Ground-space overlaps and the gap of a qutrit chain with a matrix-product ground state

On an infinite chain with the states |0⟩, |1⟩, |2⟩, Ω has amplitudes ⋯A(s₁)A(s₂)⋯, where
A(0) = [[2,0], [1,1]]
A(1) = [[1,1], [−1,−1]]
A(2) = [[2,−2], [1,−1]]
In H = Σhᵢ, each h projects 2 adjacent sites on the kernel of their density matrix in Ω. Bound the bulk gap Δ.

All bounds are rounded outwards (lower ones down, upper ones up). Percentages come from the printed bounds.

The entries of A(s₁)A(s₂) give the 2-site states that occur in Ω:
(1,1): 4|00⟩ + 2|01⟩ + 4|02⟩ + 3|10⟩ + 3|12⟩ + 2|20⟩ + 4|21⟩ + 2|22⟩
(1,2): 2|01⟩ − 4|02⟩ + |10⟩ − 3|12⟩ − 2|20⟩ + 4|21⟩ − 2|22⟩
(2,1): 3|00⟩ + 3|02⟩ − 3|10⟩ − 3|12⟩ + |20⟩ + 2|21⟩ + |22⟩
(2,2): |00⟩ − 3|02⟩ − |10⟩ + 3|12⟩ − |20⟩ + 2|21⟩ − |22⟩
They span 4 of 9 dimensions. Products of length 2 span all 2×2 matrices and 3 sites have exactly 4 zero-energy states. So on any longer stretch those differ only by their end indices, and Ω is the infinite chain's only one.

Lower bounds. Let εₘ be the least nonzero level of m consecutive terms with open ends. Terms more than 1 apart commute, so their products are ≥ 0, and ‖h‖ ≤ 1. Squaring the block and adding its translates, as Knabe did, then gives Δ ≥ (mεₘ − 1)/(m − 1). Gosset and Mozgunov's weights j(m + 1 − j) on the terms give (35/32)(ε₅ − 1/7) at m = 5. A semidefinite program also finds a γ for which H² − γH splits into positive m-term pieces and positive distant products, so Δ ≥ γ.
m | largest matrix | εₘ ≥ | Knabe | Gosset–Mozgunov | unknowns in the program | γ | seconds
2 | 26 | 0.2643 | none | none | 11 | 0.0774 | 0.02
3 | 80 | 0.2613 | none | none | 254 | 0.2317 | 0.1
4 | 242 | 0.2527 | 0.0036 | 0.0627 | 2927 | 0.23706 | 6
5 | 728 | 0.2514 | 0.0642 | 0.118 | – | not run | 0.3

The transfer map E(X) = ΣA(s)XA(s)ᵀ is [[9,−3,−3,5], [3,−1,−3,1], [3,−3,−1,1], [3,1,1,3]] on X₁₁,X₁₂,X₂₁,X₂₂. From (x + 2)x(x − 2)(x − 10) = 0 its top eigenvalue is λ = 10, with left eigenvector L = [[6,−1], [−1,4]] and right R = [[4,1], [1,2]]. The next in modulus is 2, so the correlation length is 0.621.

Inner products of n-site ground states are entries of Eⁿ:
E²: [[78,−10,−10,54], [18,2,−2,14], [18,−2,2,14], [42,−10,−10,26]]
E³: [[804,−140,−140,532], [204,−36,−44,132], [204,−44,−36,132], [396,−60,−60,268]]
E⁴: [[7992,−1320,−1320,5336], [1992,−312,−328,1336], [1992,−328,−312,1336], [4008,−680,−680,2664]]
E⁵: [[80016,−13360,−13360,53328], [20016,−3344,−3376,13328], [20016,−3376,−3344,13328], [39984,−6640,−6640,26672]]
They fix δ = ‖G_XY G_YZ − G_XYZ‖, where G projects on the zero-energy states of adjacent stretches X, Y, Z. Following Fannes, Nachtergaele and Werner, cover the chain by blocks XY of m terms, s = |X| = |Z| sites apart. Each is at least εₘ(1 − G), and those projectors add up to an operator with gap at least 1 − 2δ. Averaging over the s placements gives Δ ≥ (s/m)εₘ(1 − 2δ):
2+1+2 sites: δ ≤ 0.689, no bound
2+2+2 sites: δ ≤ 0.115, Δ ≥ (2/3)·0.2613·0.77 ≥ 0.134
3+2+3 sites: δ ≤ 0.114, Δ ≥ (3/4)·0.2527·0.772 ≥ 0.146
3+3+3 sites: δ ≤ 0.026, Δ ≥ (3/5)·0.2514·0.948 ≥ 0.142
Nachtergaele's martingale method instead sorts an excitation by the leftmost site Z at which it leaves the ground space. If YZ has n sites and m terms, X is infinite and δ√n < 1, then Δ ≥ εₘ(1 − δ√n)²/m:
∞+2+1 sites: δ ≤ 0.115, δ√3 ≤ 0.2, Δ ≥ 0.2643·0.8²/2 ≥ 0.0845
∞+3+1 sites: δ ≤ 0.0275, δ√4 ≤ 0.055, Δ ≥ 0.2613·0.945²/3 ≥ 0.0777
∞+4+1 sites: δ ≤ 0.00455, δ√5 ≤ 0.011, Δ ≥ 0.2527·0.989²/4 ≥ 0.0617
∞+5+1 sites: δ ≤ 0.00111, δ√6 ≤ 0.003, Δ ≥ 0.2514·0.997²/5 ≥ 0.0499

One site has density matrix [[54,15,35], [15,48,9], [35,9,48]]/150. A single mode Σₓe^(ikx)(Oₓ − ⟨O⟩)Ω is orthogonal to Ω, so Δ is at most its energy f/S, where f and S are the Fourier sums over all x of ⟨O₀†HOₓ⟩ and of the connected Cₓ = ⟨O₀†Oₓ⟩:
O | ⟨O⟩ | C₀, C₁, C₂ | f | k | S | Δ ≤
|0⟩⟨0| | 9/25 | 144/625, 14/625, −2/125 | 0.300 + 0.0562 cos k | π/2 | 0.261 | 1.15
|0⟩⟨1| | 1/10 | 31/100, 37/500, 9/500 | 0.3554 + 0.04911 cos k | 0 | 99/200 | 0.818
|0⟩⟨2| | 7/30 | 239/900, 11/900, 23/22500 | 0.367 + 0.0157 cos k | 0 | 0.293 | 1.31
|1⟩⟨0| | 1/10 | 7/20, 37/500, 9/500 | 0.367 + 0.103 cos k | 0 | 107/200 | 0.879
|1⟩⟨1| | 8/25 | 136/625, −64/625, 16/625 | 0.102 − 0.0491 cos k | π | 304/625 | 0.311
|1⟩⟨2| | 3/50 | 791/2500, 81/2500, 21/2500 | 0.498 + 0.0466 cos k | 0 | 0.398 | 1.37
|2⟩⟨0| | 7/30 | 11/36, 11/900, 23/22500 | 0.3255 − 0.02652 cos k | 0 | 0.3331 | 0.898
|2⟩⟨1| | 3/50 | 791/2500, 81/2500, 21/2500 | 0.433 − 0.0279 cos k | 0 | 0.398 | 1.02
|2⟩⟨2| | 8/25 | 136/625, −44/625, 12/625 | 0.18714 − 0.013639 cos k | π | 254/625 | 0.495
Optimizing a plane wave of one tensor that replaces the A's on 1, 2, 3, 4, 5 sites (8, 24, 72, 216, 648 parameters, 1 s) gives Δ ≤ 0.2457, 0.23758, 0.23733, 0.23731, 0.23731 at k = π.

So 0.23706 ≤ Δ ≤ 0.23731, a width of 0.11% of the upper bound. Overlapping blocks reach 62% of the upper bound, and the martingale method 36%.